Quantum Max Cut on a graph with 12 vertices and 21 edges

On 12 qubits, hᵢⱼ = (1 − SWAPᵢⱼ)/2 projects on a singlet. Bound the top eigenvalue λ of Σ hᵢⱼ over the 21 edges 1–2, 1–6, 2–3, 2–7, 2–9, 2–10, 3–4, 4–5, 4–8, 4–9, 4–11, 5–6, 6–7, 6–8, 6–12, 7–8, 7–9, 8–9, 10–11, 10–12, 11–12.

Bounds are rounded outwards (lower ones down, upper ones up). Percentages come from the printed bounds, and the share of λ that the matching achieves is rounded down.

Any state's score bounds λ from below. A maximum cut, {1,3,5,7,8,9,11,12} | {2,4,6,10}, misses 2–10, 7–8, 7–9, 8–9, 11–12, and scores 16/2 as a product state. Singlets on the matching 2–9, 4–11, 5–6, 7–8, 10–12 leave 1/4 on the other edges, and score 5 + 16/4 = 9.

From above, a star of d edges has Σh ≤ (d+1)/2, so the positive parts of 2⟨h⟩ − 1 form a fractional matching. Its dual, yᵢ + yⱼ ≥ 1 with y = 1/2 on every vertex, gives λ ≤ (21 + 6)/2 = 13.5.

Squares of Hermitian operators are nonnegative, and expand by h² = h and {hᵢⱼ, hᵢₖ} = (hᵢⱼ + hᵢₖ − hⱼₖ)/2. Images are under the 6 symmetries generated by (1 3)(4 6)(7 9)(11 12) and (1 5)(2 4)(7 8)(10 11).
  (3 − (h₁,₂ + h₂,₃ + h₂,₇ + h₂,₉ + h₂,₁₀))² = 9 − 3(h₁,₂ + h₂,₃ + h₂,₇ + h₂,₉ + h₂,₁₀) − 0.5(h₁,₃ + h₁,₇ + h₁,₉ + h₁,₁₀ + h₃,₇ + h₃,₉ + h₃,₁₀ + h₇,₉ + h₇,₁₀ + h₉,₁₀), weight 12, 3 images
  (3 − 2(h₇,₈ + h₇,₉ + h₈,₉))² = 9 − 6(h₇,₈ + h₇,₉ + h₈,₉), weight 5
  (3 − 2(h₁₀,₁₁ + h₁₀,₁₂ + h₁₁,₁₂))² = 9 − 6(h₁₀,₁₁ + h₁₀,₁₂ + h₁₁,₁₂), weight 6
The weighted sum is ≥ 0, with constant 3×12×9 + 5×9 + 6×9 = 423. Dropping non-edges, each coefficient of −h should reach 36:
  1–2, 1–6, 2–3, 3–4, 4–5, 5–6: 12×3 = 36
  2–7, 2–9, 4–8, 4–9, 6–7, 6–8: 12×3 = 36
  2–10, 4–11, 6–12: 12×3 = 36
  7–8, 7–9, 8–9: 12×0.5 + 5×6 = 36
  10–11, 10–12, 11–12: 6×6 = 36
So λ ≤ 423/36 = 11.75.

Diagonalization certifies 10.6101 ≤ λ ≤ 10.6102. Measured from the lower end, the stars are 27% off and these squares 11%. At level k of a hierarchy, a semidefinite program finds the best sum of squares of degree-k polynomials in Paulis or swaps:
  Pauli level 1 (16 moments): λ ≤ 15.0374, 42% off
  swap level 1 (286 moments, 0.1 s): λ ≤ 11.0089, 3.8% off
  Pauli level 2 (286 moments, 0.3 s): λ ≤ 10.8973, 2.7% off
  swap level 1 plus products of two edges (1431 moments, 5 s): λ ≤ 10.6697, 0.56% off

Uncertified ⟨h⟩ at swap level 1 (in brackets, one of several top eigenstates, symmetrized), for one edge of each symmetry class: 0.59 (0.61) on 1–2, 0.46 (0.42) on 2–7, 0.58 (0.50) on 2–10, 0.50 (0.49) on 7–8, 0.50 (0.49) on 10–11.

Total spin 6 scores 0. For each lower total spin S, the top eigenvalue, and its bound from swap level 1 with ⟨hS²⟩ = S(S+1)⟨h⟩ imposed:
  S = 5, irrep [11,1], dimension 12 − 1 = 11: x/2 ≈ 3.414, where x² − 8x + 8 = 0; bound 3.481
  S = 4, irrep [10,2], dimension 66 − 12 = 54: 6.568; bound 6.741
  S = 3, irrep [9,3], dimension 220 − 66 = 154: 9.156; bound 9.287
  S = 2, irrep [8,4], dimension 495 − 220 = 275: 10.156; bound 10.546
  S = 1, irrep [7,5], dimension 792 − 495 = 297: 10.610; bound 10.985
  S = 0, irrep [6,6], dimension 924 − 792 = 132: 10.367; bound 10.703
Only S = 0 and 1 have bounds reaching λ.

By the printed squares alone, the matching achieves 9/11.75 ≥ 76.5% of λ.